The saturation field of the spin-1 XXZ two-leg ladder with biquadratic exchange

Each cell n ∈ ℤ has spins aₙ and bₙ of length 1 (ħ = 1), and

H = H₀ − h Sᶻ_total, with H₀ = Σₙ [aˣₙaˣₙ₊₁ + aʸₙaʸₙ₊₁ + bˣₙbˣₙ₊₁ + bʸₙbʸₙ₊₁ − 0.5 (aᶻₙaᶻₙ₊₁ + bᶻₙbᶻₙ₊₁) − (aˣₙbˣₙ + aʸₙbʸₙ) + 0.5 aᶻₙbᶻₙ − (aₙ·aₙ₊₁)² − (bₙ·bₙ₊₁)²].

Bracket h_sat, the least h at which the polarized state is a ground state.

Bounds and percentage ranges are rounded outwards (lower ends down, upper ends up). Excesses come from the printed numbers.

The polarized state has ⟨H₀⟩ = −2 × 0.5 × 1 + 0.5 × 1 − 2 × 1 = −2.5 per cell. A magnon (one spin lowered by a step) of momentum k costs an eigenvalue of h + T, where the Hermitian matrix T has

T_aa = 0.5 + 2 cos k, T_bb = 0.5 + 2 cos k, T_ab = −1.

With u = cos k, det(h + T) = (h + 2u − 0.5)(h + 2u + 1.5). This is (h + 1.5)(h + 3.5) at k = 0 and (h − 2.5)(h − 0.5) at k = π. Over all k, the largest root in h occurs at k = π. Below it a magnon lowers the energy, so h_sat ≥ h₁ = 2.5, where det(h + T) = 4(u + 1)(u + 2).

N magnons that change H₀ by E prove h_sat ≥ −E/N. A site named twice is lowered twice. On Bloch sums of the magnon pairs a₁a₁, a₁a₂, b₁b₁ and b₁b₂ with momentum 0, H₀ changes by [[−3, 4, 0, 0], [4, −0.5, 0, 0], [0, 0, −3, 4], [0, 0, 4, −0.5]], with lowest level at most −5.9407, so h_sat ≥ 2.9703, above h₁. Each row below limits the span from the first magnon to the last, in sites ordered a₁, b₁, a₂, …, which cramps the larger N.

N | greatest span | states | momentum | mean span | h_sat ≥ | above h₁?
2 | 48 | 98 | 0 | 1.2 | 3.4030 | yes
3 | 24 | 648 | π | 5.1 | 3.2227 | yes
4 | 12 | 860 | 0 | 6.2 | 3.3319 | yes
5 | 8 | 756 | π | 5.6 | 3.0725 | yes
6 | 6 | 432 | 0 | 5.0 | 2.6115 | yes

The two magnons favour a₁a₁ (24%), b₁b₁ (24%) and a₁a₂ (17%), with the rest spread over other configurations. A matrix-product state of bond dimension 16 has ⟨H₀⟩ ≤ −5.08063 and ⟨Sᶻ⟩ ≥ 1.24243 per cell, which gives h_sat ≥ (−2.5 + 5.08063)/(2 − 1.24243) ≥ 3.4064.

From above, H is the sum of the translates of

K = aˣ₁aˣ₂ + aʸ₁aʸ₂ + bˣ₁bˣ₂ + bʸ₁bʸ₂ − (1/2) (aᶻ₁aᶻ₂ + bᶻ₁bᶻ₂ + aˣ₁bˣ₁ + aʸ₁bʸ₁ + aˣ₂bˣ₂ + aʸ₂bʸ₂) + (1/4) (aᶻ₁bᶻ₁ + aᶻ₂bᶻ₂) − (a₁·a₂)² − (b₁·b₂)² − h[(1/2) (aᶻ₁ + aᶻ₂ + bᶻ₁ + bᶻ₂)],

whose polarized state lies below all its states with 1, 2, 3 and 4 magnons beyond h ≈ 2.500, 4.3352, 3.606 and 3.928 respectively (no larger number needs more than the highest of these), so h_sat ≤ 4.336. Longer runs of sites, and added terms that cancel between translates, give these upper bounds:

best cluster tried of each length | equal shares | best terms added | excess over 3.4064 | time
a₁…b₂ | 4.336 | 4.336 | 27% | 0.09 s
a₁…a₃ | 4.324 | 4.216 | 24% | 0.2 s
a₁…b₃ | 4.051 | 3.704 | 8.7% | 0.9 s

So 3.4064 ≤ h_sat ≤ 3.704, which exceeds h₁ by 36.2 to 48.2%. The lower bound comes from the matrix-product state, and the upper from the row a₁…b₃, by separate certificates that are not printed.

With coupling g on (aₙ·aₙ₊₁)² + (bₙ·bₙ₊₁)², and 2, 3 and 4 magnons kept within spans of only 32, 16 and 10 sites, which can understate or hide their binding:

g | h₁ | reached at | from 2 to 4 magnons | best upper bound on a₁…b₃
−0.25 | 2.5 | k = π | no clear gain | 2.5203
−0.5 | 2.5 | k = π | 2.6358 (N = 3) | 2.8367
−1.5 | 2.5 | k = π | 4.4628 (N = 2) | 4.7592
−2 | 2.5 | k = π | 5.6184 (N = 2) | 5.9006
−3 | 2.5 | k = π | 8.0262 (N = 2) | 8.2867